Temple's inequality by Wick ordering in two dimensions

(a) A particle in two dimensions has H = −∇² + V with V = x²y²/5 + y⁴/5 + x²y/2 + x² + y² (ħ²/2m = 1). E₀ is its lowest energy. Enclose E₀ from the mean and variance of H in a Gaussian.
(b) As in (a), with V = x²y²/5 + y⁴/2 + x²y/2 + x² + y².
(c) As in (a), with V = x²y²/5 + 2y⁴ + x²y/2 + x² + y².

Bounds are rounded outwards (lower ones down, upper ones up), and energy variances are rounded up. Gaps and percentages come from the rounded numbers as printed.

(a) The ground state is unchanged by every reversal of coordinates that keeps V; let E₁ be the next such level. With V₀ = 9x²/16 + 25y²/16,
  V − V₀ = (1/5)(y² − 45/32)² + (1/5)(xy + 5x/4)² + x²/8 − 405/1024
V₀'s first such excited state is the one that grows as y times its Gaussian, at 3/4 + 5/4 + 5/2 = 9/2, so E₁ ≥ 9/2 − 405/1024 > 41/10 = ρ. If E₁ ≥ ρ, then (H − E₀)(H − ρ) ≥ 0, so a state of mean energy η < ρ and variance σ² gives Temple's bounds η − σ²/(ρ − η) ≤ E₀ ≤ η.

If a Gaussian φ² gives x the variance α, the Wick powers :x²: = x² − α, :x³: = x³ − 3αx and :x⁴: = x⁴ − 6αx² + 3α² are orthogonal, with ⟨(:xⁿ:)²⟩ = n!αⁿ. Mixed powers are their products. In them, the constant term of Hφ/φ is η and the rest gives σ².

Take φ = e^(−x²/2 − y²/2), with variances (1/2, 1/2). Then
  Hφ/φ = x²y²/5 + y⁴/5 + x²y/2 + 2
    = (1/5):x²y²: + (1/5):y⁴: + (1/2):x²y: + (1/10):x²: + (7/10):y²: + (1/4):y: + 11/5
  σ² = (1/5)²(1/4) + (1/5)²(3/2) + (1/2)²(1/4) + (1/10)²(1/2) + (7/10)²(1/2) + (1/4)²(1/2) ≤ 0.414
with 59% of that from :y²:. So η = 11/5 and E₀ ≥ 11/5 − 0.414/(41/10 − 11/5) = 1883/950 > 1.982.

Take φ = e^(−x²/2 − 2y²/3), with variances (1/2, 3/8). Then
  Hφ/φ = x²y²/5 + y⁴/5 + x²y/2 − 7y²/9 + 7/3
    = (1/5):x²y²: + (1/5):y⁴: + (1/2):x²y: + (3/40):x²: − (41/180):y²: + (1/4):y: + 2077/960
  σ² = (1/5)²(9/64) + (1/5)²(243/512) + (1/2)²(3/16) + (3/40)²(1/2) + (41/180)²(9/32) + (1/4)²(3/8) ≤ 0.113
with 41% of that from :x²y:. So η = 2077/960 and E₀ ≥ 2077/960 − 0.113/(41/10 − 2077/960) > 2.105.

So 2.105 ≤ E₀ ≤ 2.164, a gap of 2.8% of the zero-point energy. Numerically (uncertified) E₀ ≈ 2.1420. On the same scale the lower bounds 1.982 and 2.105 miss it by 7.5% and 1.7%, and the upper bounds 2.200 and 2.164 by 2.7% and 1.0%.

(b) With V₀ = 4x²/9 + 16y²/9,
  V − V₀ = (1/2)(y² − 7/9)² + (1/5)(xy + 5x/4)² + 35x²/144 − 49/162
V₀'s first such excited state is the one that grows as x² times its Gaussian, at 2/3 + 4/3 + 4/3 + 4/3 = 14/3, so E₁ ≥ 14/3 − 49/162 > 43/10 = ρ.

Take φ = e^(−x²/2 − y²), with variances (1/2, 1/4). Then
  Hφ/φ = x²y²/5 + y⁴/2 + x²y/2 − 3y² + 3
    = (1/5):x²y²: + (1/2):y⁴: + (1/2):x²y: + (1/20):x²: − (43/20):y²: + (1/4):y: + 379/160
  σ² = (1/5)²(1/16) + (1/2)²(3/32) + (1/2)²(1/8) + (1/20)²(1/2) + (43/20)²(1/8) + (1/4)²(1/4) ≤ 0.652
with 89% of that from :y²:. So η = 379/160 and E₀ ≥ 379/160 − 0.652/(43/10 − 379/160) > 2.031.

Take φ = e^(−x²/2 − 3y²/4), with variances (1/2, 1/3). Then
  Hφ/φ = x²y²/5 + y⁴/2 + x²y/2 − 5y²/4 + 5/2
    = (1/5):x²y²: + (1/2):y⁴: + (1/2):x²y: + (1/15):x²: − (3/20):y²: + (1/4):y: + 137/60
  σ² = (1/5)²(1/9) + (1/2)²(8/27) + (1/2)²(1/6) + (1/15)²(1/2) + (3/20)²(2/9) + (1/4)²(1/3) ≤ 0.149
with 50% of that from :y⁴:. So η = 137/60 and E₀ ≥ 137/60 − 0.149/(43/10 − 137/60) = 80203/36300 > 2.209.

So 2.209 ≤ E₀ ≤ 2.284, a gap of 3.3% of the zero-point energy. Numerically (uncertified) E₀ ≈ 2.2636. On the same scale the lower bounds 2.031 and 2.209 miss it by 10% and 2.4%, and the upper bounds 2.369 and 2.284 by 4.7% and 0.90%.

(c) With V₀ = 16x²/25 + 64y²/25,
  V − V₀ = 2(y² − 39/100)² + (1/5)(xy + 5x/4)² + 19x²/400 − 1521/5000
V₀'s first such excited state is the one that grows as x² times its Gaussian, at 4/5 + 8/5 + 8/5 + 8/5 = 28/5, so E₁ ≥ 28/5 − 1521/5000 > 26/5 = ρ.

Take φ = e^(−x²/2 − y²), with variances (1/2, 1/4). Then
  Hφ/φ = x²y²/5 + 2y⁴ + x²y/2 − 3y² + 3
    = (1/5):x²y²: + 2:y⁴: + (1/2):x²y: + (1/20):x²: + (1/10):y²: + (1/4):y: + 53/20
  σ² = (1/5)²(1/16) + 2²(3/32) + (1/2)²(1/8) + (1/20)²(1/2) + (1/10)²(1/8) + (1/4)²(1/4) ≤ 0.427
with 88% of that from :y⁴:. So η = 53/20 and E₀ ≥ 53/20 − 0.427/(26/5 − 53/20) = 12661/5100 > 2.482.

So 2.482 ≤ E₀ ≤ 2.650, a gap of 6.4% of the zero-point energy. Numerically (uncertified) E₀ ≈ 2.6252. On the same scale the lower bound misses it by 5.5%, and the upper by 0.94%.